Ising model on the cation lattice of the Th₃P₄ structure type, with J₁, J₃, J₄ and J₅

The infinite cation lattice of the Th₃P₄ structure type has sites (1,0,−2), (−2,1,0), (2,3,0), (0,−2,1), (3,0,2), (0,2,3), repeated with periods (4,4,4), (4,−4,4) and (−4,4,4), with metric R² = x² + y² + z². Each site has a spin σ = ±1, and H = Σ J σᵢσⱼ, counting each pair once, with couplings labelled by symmetry class.

class | R² | example | pairs per site
1 | 14 | (−2,1,0) to (0,−2,1) | 4
3 | 30 | (−2,1,0) to (3,0,2) | 4
4 | 46 | (6,1,0) to (0,−2,1) | 4
5 | 48 | (1,0,−2) to (−3,4,2) | 4

Bound the ground-state energy per site, E₀, for (J₁, J₃, J₄, J₅) = (3, 2, 1, 2), (10, 3, 2, 2), (20, 6, 2, 5) and (8, −3, 1, −2).

With spatial averages C = ⟨σᵢσⱼ⟩, the energy per site is E = 4J₁C₁ + 4J₃C₃ + 4J₄C₄ + 4J₅C₅. An inequality that holds in every state of a small cluster can be averaged over all the cluster's symmetry images. That makes it a linear constraint on these moments in any configuration, periodic or not. Below, a, b, c, … are the values on a cluster's sites, in order, and brackets give the classes of their pairs. Each step adds a constraint that the last optimum violates, and minimizes E again. The steps were picked from a wider search, with the final certificate known.

For (3, 2, 1, 2), E = 12C₁ + 8C₃ + 4C₄ + 8C₅. Term by term, E ≥ −32 at the moments (C₁, C₃, C₄, C₅) = (−1, −1, −1, −1).
On the triangle a (1,0,−2), b (−2,1,0), c (−3,4,2) [ab, bc in class 1; ac in 5], ⟨(a+b+c)²⟩ = 3 + 4C₁ + 2C₅ ≥ 1, as the sum is odd, so L₁ = 1 + 2C₁ + C₅ ≥ 0. It was −2 at the last optimum; now linear programming gives E ≥ −20 at (0, −1, −1, −1).
On the triangle a (−2,1,0), b (3,0,2), c (2,5,4) [ab, bc in 3; ac in 5], (a+b+c)² ≥ 1 gives L₂ = 1 + 2C₃ + C₅ ≥ 0. It was −2; now E ≥ −16 at (−1, −1, −1, 1).
On (1,0,−2), (−2,1,0), (0,−2,1) [all pairs in class 1], (a+b+c)² ≥ 1 gives L₃ = 1 + 3C₁ ≥ 0. It was −2; now E ≥ −40/3 at (−1/3, −1/3, −1, −1/3).
On (4,−2,−1), (−2,1,0), (0,2,3) [bc in 1; ab in 4; ac in 5], (a+b+c)² ≥ 1 gives L₄ = 1 + C₁ + C₄ + C₅ ≥ 0. It was −2/3; now E ≥ −32/3 at (−1/3, −2/3, −1, 1/3).
On a (4,2,−3), b (−1,4,−2), c (−2,1,0), d (0,−2,1), e (3,0,2) [bc, cd, de in 1; ab, ae, ce in 3; ac, bd in 4; ad, be in 5], ⟨(a+b+c+d+e)²⟩ = 5 + 6C₁ + 6C₃ + 4C₄ + 4C₅ ≥ 1, so L₅ = 2 + 3C₁ + 3C₃ + 2C₄ + 2C₅ ≥ 0. It was −7/3; now E ≥ −8 at (−1/3, −1/3, 1/3, −1/3).
The certificate is E + 8 = 3L₁ + L₂ + 2L₅, in which no term is negative. From above, a search of periodic cells suggests σ = −1 only where z ≡ 0, 1, 2, 7 mod 8 (12-site cell). Per cell 24 of 48, 24 of 48, 24 of 48 and 48 of 48 pairs are antiparallel, and the moments are (0, 0, 0, −1), so E₀ = −8.
Relative to the ordering energy (a uniformly random configuration’s energy minus this one’s), 8, the gap went 300%, 150%, 100%, 67%, 33%, 0, and dropping one constraint reopens it to 25% (L₁), 17% (L₂) or 33% (L₅). The simpler choice of σ = −1 only where y ≡ 2, 3 mod 4 (6-site cell) has moments (−1/3, −1/3, −1/3, 1), so the certificate's nonzero terms are L₁ = 4/3, L₂ = 4/3 and L₅ = 4/3, and it lies 3·(4/3) + 4/3 + 2·(4/3) = 8 above the lower bound.

For (10, 3, 2, 2), E = 40C₁ + 12C₃ + 8C₄ + 8C₅. With L₁ to L₅, E ≥ −52/3 at (−1/3, −1, 0, 1).
The certificate is E + 52/3 = (28/3)L₃ + 4L₅. Take σ = −1 only where x ≡ 1, 2, 6, 7 mod 8 (12-site cell). Per cell 32 of 48, 32 of 48, 32 of 48 and 16 of 48 pairs are antiparallel, and the moments are (−1/3, −1/3, −1/3, 1/3), so E₀ = −52/3.
Relative to the ordering energy, 52/3, dropping one constraint reopens the gap to 108% (L₃) or 54% (L₅). The simpler choice of σ = −1 only where y ≡ 2, 3 mod 4 (6-site cell) has moments (−1/3, −1/3, −1/3, 1), so the certificate's nonzero term is L₅ = 4/3, and it lies 4·(4/3) = 16/3 above the lower bound.

For (20, 6, 2, 5), E = 80C₁ + 24C₃ + 8C₄ + 20C₅. With L₁ to L₅, E ≥ −116/3 at (−1/3, −1/3, 1/3, −1/3).
On a (1,0,−2), b (−4,−2,−1), c (−2,1,0), d (−3,4,2), e (0,2,3) [ac, bc, cd, ce, de in 1; ab, ae in 3; bd in 4; ad, be in 5], ⟨(a+b+c+d+e)²⟩ = 5 + 10C₁ + 4C₃ + 2C₄ + 4C₅ ≥ 1, so L₆ = 2 + 5C₁ + 2C₃ + C₄ + 2C₅ ≥ 0. It was −2/3; now E ≥ −100/3 at (−1/3, −7/9, 1/9, 5/9).
On (−2,1,0), (0,−2,1), (3,0,2) [ab, bc in 1; ac in 3], (a+b+c)² ≥ 1 gives L₇ = 1 + 2C₁ + C₃ ≥ 0. It was −4/9, but (−1/3, −1/3, 1, −1/3) still reaches −100/3.
On a (6,1,0), b (2,3,0), c (0,−2,1), d (3,0,2), e (0,2,3) [ad, bd, be, cd, de in 1; ab, ce in a further class 2, with R² = 20; bc in 3; ac, ae in 4], ⟨(b+c+d+e−a)²⟩ = 5 + 6C₁ + 2C₃ − 4C₄ ≥ 1, so L₈ = 2 + 3C₁ + C₃ − 2C₄ ≥ 0. It was −4/3; now E ≥ −32 at (−1/3, −1/3, 1/3, 0).
On a (4,2,−3), b (−1,4,−2), c (−2,1,0), d (2,3,0), e (3,0,2), f (0,2,3), add these lines, whose means follow the arrows:
  ad + bd + cf + de + df + ef → 6C₁
  ab + ae + bf → 3C₃
  −ac → −C₄
  be → C₅
Over 2⁶ states the least sum is −3, so L₉ = 3 + 6C₁ + 3C₃ − C₄ + C₅ ≥ 0. It was −1/3; now E ≥ −284/9 at (−1/3, −1/3, 1/9, 1/9).
The certificate is E + 284/9 = (68/9)L₃ + (28/3)L₆ + (4/3)L₇ + (4/3)L₉. Take σ = +1 only where z ≡ 0, 2 mod 6 (18-site cell). Per cell 48 of 72, 48 of 72, 32 of 72 and 32 of 72 pairs are antiparallel, which matches the optimum, so E₀ = −284/9.
Relative to the ordering energy, 284/9, the gap went 23%, 5.6%, 5.6%, 1.4%, 0, and dropping one constraint reopens it to 39% (L₃), 17% (L₆), 0.80% (L₇) or 1.4% (L₉). For general couplings the multipliers are (12J₁ − 24J₃ − 4J₄ − 4J₅)/9 on L₃, (4J₄ + 4J₅)/3 on L₆, (12J₃ + 16J₄ − 20J₅)/3 on L₇ and (4J₅ − 8J₄)/3 on L₉. Varying J₅ alone, the proof holds for 4 ≤ J₅ ≤ 26/5. Below 4 the structure is beaten by σ = −1 only where x ≡ 1, 2, 6, 7 mod 8 (12-site cell), with moments (−1/3, −1/3, −1/3, 1/3).

For (8, −3, 1, −2), E = 32C₁ − 12C₃ + 4C₄ − 8C₅. With L₁ to L₉, E ≥ −104/3 at (−1/3, 1, −1, 1).
On (−1,4,−2), (−2,1,0), (3,0,2) [ab in 1; bc in 3; ac in 5], (a+b−c)² ≥ 1 gives L₁₀ = 1 + C₁ − C₃ − C₅ ≥ 0. It was −4/3; now E ≥ −64/3 at (−1/3, 1, −1/3, −1/3).
On (−2,1,0), (0,6,1), (3,0,2) [ab, ac in 3; bc in 4], (b+c−a)² ≥ 1 gives L₁₁ = 1 − 2C₃ + C₄ ≥ 0. It was −4/3; now E ≥ −20 at (−1/3, 0, −1, 2/3).
On (−4,2,−3), (2,3,0), (0,−2,1) [bc in 3; ab in 4; ac in 5], (a+b−c)² ≥ 1 gives L₁₂ = 1 − C₃ + C₄ − C₅ ≥ 0. It was −2/3; now E ≥ −56/3 at (−1/3, 1/3, −1/3, 1/3).
On a (6,1,0), b (0,−2,1), c (3,0,2), d (0,2,3), e (6,−1,4) [ac, bc, cd, ce in 1; ae, bd in 2; ab, ad, be, de in 4], ⟨(a+b+c+d+e)²⟩ = 5 + 8C₁ + 8C₄ + 4C₂ ≥ 1, so 1 + 2C₁ + 2C₄ + C₂ ≥ 0. On a (4,2,−3), b (1,0,−2), c (−2,1,0), d (0,6,1), e (3,0,2) [ab, bc in 1; be in 2; ae, cd, ce in 3; ac, bd, de in 4; ad in 5], ⟨(a+b+c−d−e)²⟩ = 5 + 4C₁ − 6C₃ + 2C₄ − 2C₅ − 2C₂ ≥ 1, so 2 + 2C₁ − 3C₃ + C₄ − C₅ − C₂ ≥ 0. Adding these two cancels C₂ and leaves L₁₃ = 3 + 4C₁ − 3C₃ + 3C₄ − C₅ ≥ 0. It was −2/3; now E ≥ −18 at (−1/3, 1/2, 0, 1/6).
On a (−2,1,0), b (2,3,0), c (0,−2,1), d (3,0,2), e (−2,−1,4) [ac, bd, cd, ce in 1; ab, ae in 2; ad, bc, de in 3; be in 5], ⟨(a−b+c−d+e)²⟩ = 5 + 4C₁ − 6C₃ − 2C₅ ≥ 1, so L₁₄ = 2 + 2C₁ − 3C₃ − C₅ ≥ 0. It was −1/3; now E ≥ −160/9 at (−1/3, 1/3, −1/9, 1/3).
The certificate is E + 160/9 = (58/9)L₃ + 6L₁₀ + (4/3)L₁₃ + (2/3)L₁₄. Take σ = −1 only where x − z ≡ 1, 2, 5, 9, 11, 15, 18, 19, 22 mod 24 (18-site cell). Per cell 48 of 72, 24 of 72, 40 of 72 and 24 of 72 pairs are antiparallel, which matches the optimum, so E₀ = −160/9.
Relative to the ordering energy, 160/9, the gap went 95%, 20%, 13%, 5.0%, 1.3%, 0, and dropping one constraint reopens it to 27% (L₃), 10% (L₁₀), 5.0% (L₁₃) or 1.3% (L₁₄). As C₅ = 1/3 + (1/6)L₃ − (3/2)L₁₀ + (1/2)L₁₄, any configuration within ε of E₀ has 1/3 − (1/4)ε ≤ C₅ ≤ 1/3 + (3/4)ε.

The searches whose results were kept took 1 s.